A ladder of bounds on the lowest ¹A₁, ³A₁ and ³B₂ levels of CH₂⁶⁺ (equilateral triangle, R = 1.5 bohr)

Two electrons move in the continuum around fixed nuclei: C, H(1) and H(2) form an equilateral triangle of side R, where R = 1.5. In atomic units Ĥ = h₁ + h₂ + 1/r₁₂, with h = −∇²/2 − 6/r_C − 1/r_H(1) − 1/r_H(2). Energies omit the nuclear repulsion, 1/1.5 + 2·6/1.5 ≈ 8.667. The point group is C2v, with C at (0, 0, 0.32), H(1) at (0, 0.75, −0.97) and H(2) at (0, −0.75, −0.97). In each of the sectors ¹A₁ (totally symmetric), ³A₁ and ³B₂ (transforming like y), the levels are E₀ ≤ E₁ ≤ …, with each multiplet counted once. Enclose E₀.

Bounds are rounded outwards (lower ones and ρ down, upper ones up). Percentage gaps come from the printed numbers.

The simplest bound unites the centres. With the hydrogen-like g_A = −∇²/2 − 8/r_A, h = (3/4)g_C + (1/8)g_H(1) + (1/8)g_H(2), so dropping the repulsion and filling each g's shells gives at least −64 for singlets (1s²) and −40 for triplets (1s 2s). The states of h below −2.5 are counted by the eigenvalues above 1 of its Birman–Schwinger kernel. Expanding that in 1518 Sturmians, with a bound on the rest, shows that eigenvalue number 15 is at most 0.932, so there are only 14: 7×a₁ + 3×b₂ + 3×b₁ + a₂. Gaussian orbitals |i⟩ approximate those, and 7×a₁ + 4×b₂ + 3×b₁ + a₂ more, marked °, allow for correlation. Bounds on their residuals prove h ≥ Σ eᵢ|i⟩⟨i| − 2.5(1 − P), where P projects on all 29. These are the main ones used below, with their radius about the centre of charge, their mean inverse distance from each kind of centre (which shows where they sit) and their e:

orbital | √⟨r²⟩ | ⟨1/r_C⟩ | ⟨1/r_H(1)⟩ | e
1a₁ | 0.432 | 6.00 | 0.67 | −19.336
2a₁ | 0.880 | 1.41 | 0.98 | −6.343
1b₂ | 0.940 | 1.48 | 0.71 | −5.852
3a₁ | 1.2 | 1.54 | 0.51 | −5.518
4a₁ | 1.5 | 0.91 | 1.04 | −3.859
2b₂ | 1.5 | 0.80 | 1.06 | −3.753
5a₁ | 1.7 | 0.74 | 0.63 | −3.135
3b₂ | 2.1 | 0.72 | 0.46 | −2.873
4b₂° | 1.6 | 0.91 | 1.15 | −1.545

¹A₁ has 14·15/2 (a₁⊗a₁) + 7·8/2 (b₂⊗b₂) + 6·7/2 (b₁⊗b₁) + 2·3/2 (a₂⊗a₂) = 157 configurations. ³A₁ has 14·13/2 (a₁⊗a₁) + 7·6/2 (b₂⊗b₂) + 6·5/2 (b₁⊗b₁) + 2·1/2 (a₂⊗a₂) = 128 configurations. ³B₂ has 14·7 (a₁⊗b₂) + 6·2 (b₁⊗a₂) = 110 configurations. Without repulsion a configuration has its bare energy, the sum of its e. A state with an electron outside P is only known to lie above −19.336 − 2.5 = −21.836, a ceiling on every bound from these orbitals. Bazley's projection restores part of the repulsion: by Cauchy–Schwarz, 1/r₁₂ is at least the operator that is (Q r₁₂ Q)⁻¹ on a set Q of configurations and 0 elsewhere, so that replacement lowers every level.

Alone in Q, a configuration is lifted by 1/⟨r₁₂⟩, which is less than its true ⟨1/r₁₂⟩, while the others stay at their bare energies. The lowest few are:

sector | configuration | bare | ⟨r₁₂⟩ | bare + 1/⟨r₁₂⟩ | ⟨1/r₁₂⟩
¹A₁ | (1a₁)² | −19.336 − 19.336 = −38.672 | 0.3646 | −35.93 | 3.75
¹A₁ | 1a₁ 2a₁ | −19.336 − 6.343 = −25.679 | 0.9780 | −24.66 | 1.40
¹A₁ | 1a₁ 3a₁ | −19.336 − 5.518 = −24.854 | 0.9280 | −23.78 | 1.50
¹A₁ | 1a₁ 4a₁ | −19.336 − 3.859 = −23.195 | 1.576 | −22.56 | 0.909
³A₁ | 1a₁ 2a₁ | −19.336 − 6.343 = −25.679 | 1.007 | −24.69 | 1.20
³A₁ | 1a₁ 3a₁ | −19.336 − 5.518 = −24.854 | 0.9571 | −23.81 | 1.25
³A₁ | 1a₁ 4a₁ | −19.336 − 3.859 = −23.195 | 1.588 | −22.57 | 0.817
³A₁ | 1a₁ 5a₁ | −19.336 − 3.135 = −22.471 | 1.645 | −21.86 | 0.717
³B₂ | 1a₁ 1b₂ | −19.336 − 5.852 = −25.188 | 0.9053 | −24.08 | 1.34
³B₂ | 1a₁ 2b₂ | −19.336 − 3.753 = −23.089 | 1.563 | −22.45 | 0.771
³B₂ | 1a₁ 3b₂ | −19.336 − 2.873 = −22.209 | 1.863 | −21.67 | 0.682
³B₂ | 1a₁ 4b₂° | −19.336 − 1.545 = −20.881 | 1.563 | −20.24 | 0.867

With Q made of all configurations of the lowest orbitals (15 s in all), each sector's first two levels are bounded as follows:

orbitals | size of Q in ¹A₁ | E₀ ≥ | E₁ ≥ | size of Q in ³A₁ | E₀ ≥ | E₁ ≥ | size of Q in ³B₂ | E₀ ≥ | E₁ ≥
1 | 1 | −35.930 | −25.679 | 0 | −25.679 | −24.854 | 0 | −25.188 | −23.089
2 | 3 | −35.896 | −24.854 | 1 | −24.854 | −24.687 | 0 | −25.188 | −23.089
3 | 4 | −35.894 | −24.854 | 1 | −24.854 | −24.687 | 2 | −24.081 | −23.089
4 | 5 | −35.891 | −24.854 | 1 | −24.854 | −24.687 | 2 | −24.081 | −23.089
6 | 12 | −35.833 | −24.584 | 6 | −24.645 | −23.793 | 4 | −24.077 | −23.089
9 | 21 | −35.829 | −24.579 | 12 | −24.640 | −23.791 | 10 | −24.056 | −22.417
14 | 41 | −35.813 | −24.568 | 27 | −24.632 | −23.756 | 24 | −24.027 | −22.417
21 | 87 | −35.715 | −24.514 | 66 | −24.594 | −23.701 | 64 | −23.977 | −22.361
29 | 157 | −35.321 | −24.445 | 128 | −24.563 | −23.661 | 110 | −23.934 | −22.347

For a normalized ψ of K symmetrized correlated Gaussians, λ = ⟨Ĥ⟩ is an upper bound and r = (Ĥ − λ)ψ is the residual. If λ < ρ ≤ E₁, then (Ĥ − E₀)(Ĥ − ρ) ≥ 0, which gives Temple's E₀ ≥ λ − ‖r‖²/(ρ − λ). Even with half its kinetic energy, h is certified to stay above −40. So with T the electrons' kinetic energy and any s > 0, Ĥ + c ≥ (T + s)/2 for c = 80 + s/2. Dividing the product by Ĥ + c discounts the residual's short wavelengths, and gives the weighted bound E₀ ≥ λ − μ(ρ + c)/(ρ − λ) for a certified μ ≥ 2⟨r|(T + s)⁻¹|r⟩. Both norms are rounded up far enough to cover the rounding of λ.

¹A₁ has ρ = −24.445, s = 20 and c = 90:

K | λ | ‖r‖² | μ | Temple's bound | weighted bound | seconds
2 | −34.318 | 632 | 1.63 | −98.4 | −45.141 | 0.1
4 | −34.889 | 434 | 0.431 | −76.5 | −37.595 | 0.2
8 | −35.058 | 147 | 0.0429 | −49.0 | −35.323 | 0.3
16 | −35.0744 | 66.9 | 0.00330 | −41.37 | −35.0948 | 0.7
32 | −35.07559 | 24.5 | 0.000247 | −37.39 | −35.07712 | 1.6
64 | −35.0756866 | 8.59 | 8.11×10⁻⁶ | −35.884 | −35.0757367 | 4.8
128 | −35.07568908 | 5.48 | 1.53×10⁻⁶ | −35.592 | −35.07569852 | 17

In the last row ρ − λ = 10.63068908, so the weighted bound subtracts 1.53×10⁻⁶·65.555/10.63068908 ≤ 0.00000944.

³A₁ has ρ = −23.661, s = 20 and c = 90:

K | λ | ‖r‖² | μ | Temple's bound | weighted bound | seconds
4 | −24.369 | 183 | 0.136 | −282.9 | −37.113 | 0.3
8 | −24.475 | 127 | 0.0755 | −180.5 | −30.629 | 0.4
16 | −24.540 | 78.5 | 0.0234 | −113.9 | −26.307 | 1.0
32 | −24.552 | 38.5 | 0.00316 | −67.8 | −24.788 | 1.8
64 | −24.5540 | 16.3 | 0.000300 | −42.9 | −24.5763 | 4.7
128 | −24.55418 | 6.84 | 3.41×10⁻⁵ | −32.22 | −24.55672 | 15
256 | −24.554193 | 5.38 | 7.64×10⁻⁶ | −30.58 | −24.554761 | 56

In the last row ρ − λ = 0.893193, so the weighted bound subtracts 7.64×10⁻⁶·66.339/0.893193 ≤ 0.000568.

³B₂ has ρ = −22.347, s = 20 and c = 90:

K | λ | ‖r‖² | μ | Temple's bound | weighted bound | seconds
4 | −23.709 | 265 | 0.359 | −218.3 | −41.542 | 0.2
8 | −23.876 | 144 | 0.0623 | −118.1 | −26.633 | 0.5
16 | −23.916 | 67.6 | 0.0134 | −67.1 | −24.494 | 1.0
32 | −23.9219 | 23.0 | 0.00147 | −38.6 | −23.9851 | 2.2
64 | −23.92248 | 13.5 | 0.000229 | −32.50 | −23.93232 | 5.8
128 | −23.92257 | 6.16 | 2.83×10⁻⁵ | −27.84 | −23.92379 | 21
256 | −23.922578 | 5.51 | 9.52×10⁻⁶ | −27.42 | −23.922987 | 76

In the last row ρ − λ = 1.575578, so the weighted bound subtracts 9.52×10⁻⁶·67.653/1.575578 ≤ 0.000409.

Here are the lower bounds together. In brackets is each one's gap to the best upper bound, relative to the ionization energy (the ion's ground energy, from a separate trial function, less this level's upper bound: −19.334 + 35.075 = 15.741 for ¹A₁, −19.334 + 24.554 = 5.220 for ³A₁, −19.334 + 23.922 = 4.588 for ³B₂).

method | ¹A₁ | ³A₁ | ³B₂
united centres | −64 (184%) | −40 (296%) | −40 (350%)
bare | −38.672 (23%) | −25.679 (22%) | −25.188 (28%)
Bazley, one configuration | −35.930 (5.4%) | −24.854 (5.7%) | −24.084 (3.5%)
Bazley, 29 orbitals | −35.321 (1.6%) | −24.563 (0.17%) | −23.934 (0.25%)
Temple | −35.592 (3.3%) | −30.58 (115%) | −27.42 (76%)
weighted | −35.07569852 (0.000060%) | −24.554761 (0.011%) | −23.922987 (0.0089%)
E₀ ∈ | [−35.07569852, −35.07568908] | [−24.554761, −24.554193] | [−23.922987, −23.922578]

³A₁ − ¹A₁ is in [10.52092808, 10.52150552], and the first row whose bound on ³A₁ proves that order is "bare". ³B₂ − ¹A₁ is in [11.15270208, 11.15312052], and the first row whose bound on ³B₂ proves that order is "bare". Adding at least 8.666 for the centres puts ¹A₁ above −26.410, at least 5.937 above separated ground-state C⁴⁺ + H⁺ + H⁺ (at most −(6 − 5/16)² ≤ −32.347, by a screened 1s² trial function). Adding at least 8.666 for the centres puts ³A₁ above −15.889, at least 2.611 above separated ground-state C⁵⁺ + H + H⁺ (−18 − 1/2 = −18.5). The lowest triplet is ³A₁, as the same methods give ³B₂ ≥ −23.922987, ³B₁ ≥ −23.806 and at least −21.836 in every other sector. The last trial functions have these means, which are not bounds (Σ runs over the electrons, and equivalent centres are averaged):

state | kinetic energy | r₁₂ | 1/r₁₂ | Σ1/r_C | Σ1/r_H(1)
¹A₁ | 32.398 | 0.395 | 3.438 | 11.373 | 1.336
³A₁ | 21.056 | 1.13 | 1.054 | 7.213 | 1.693
³B₂ | 21.230 | 1.03 | 1.182 | 7.252 | 1.411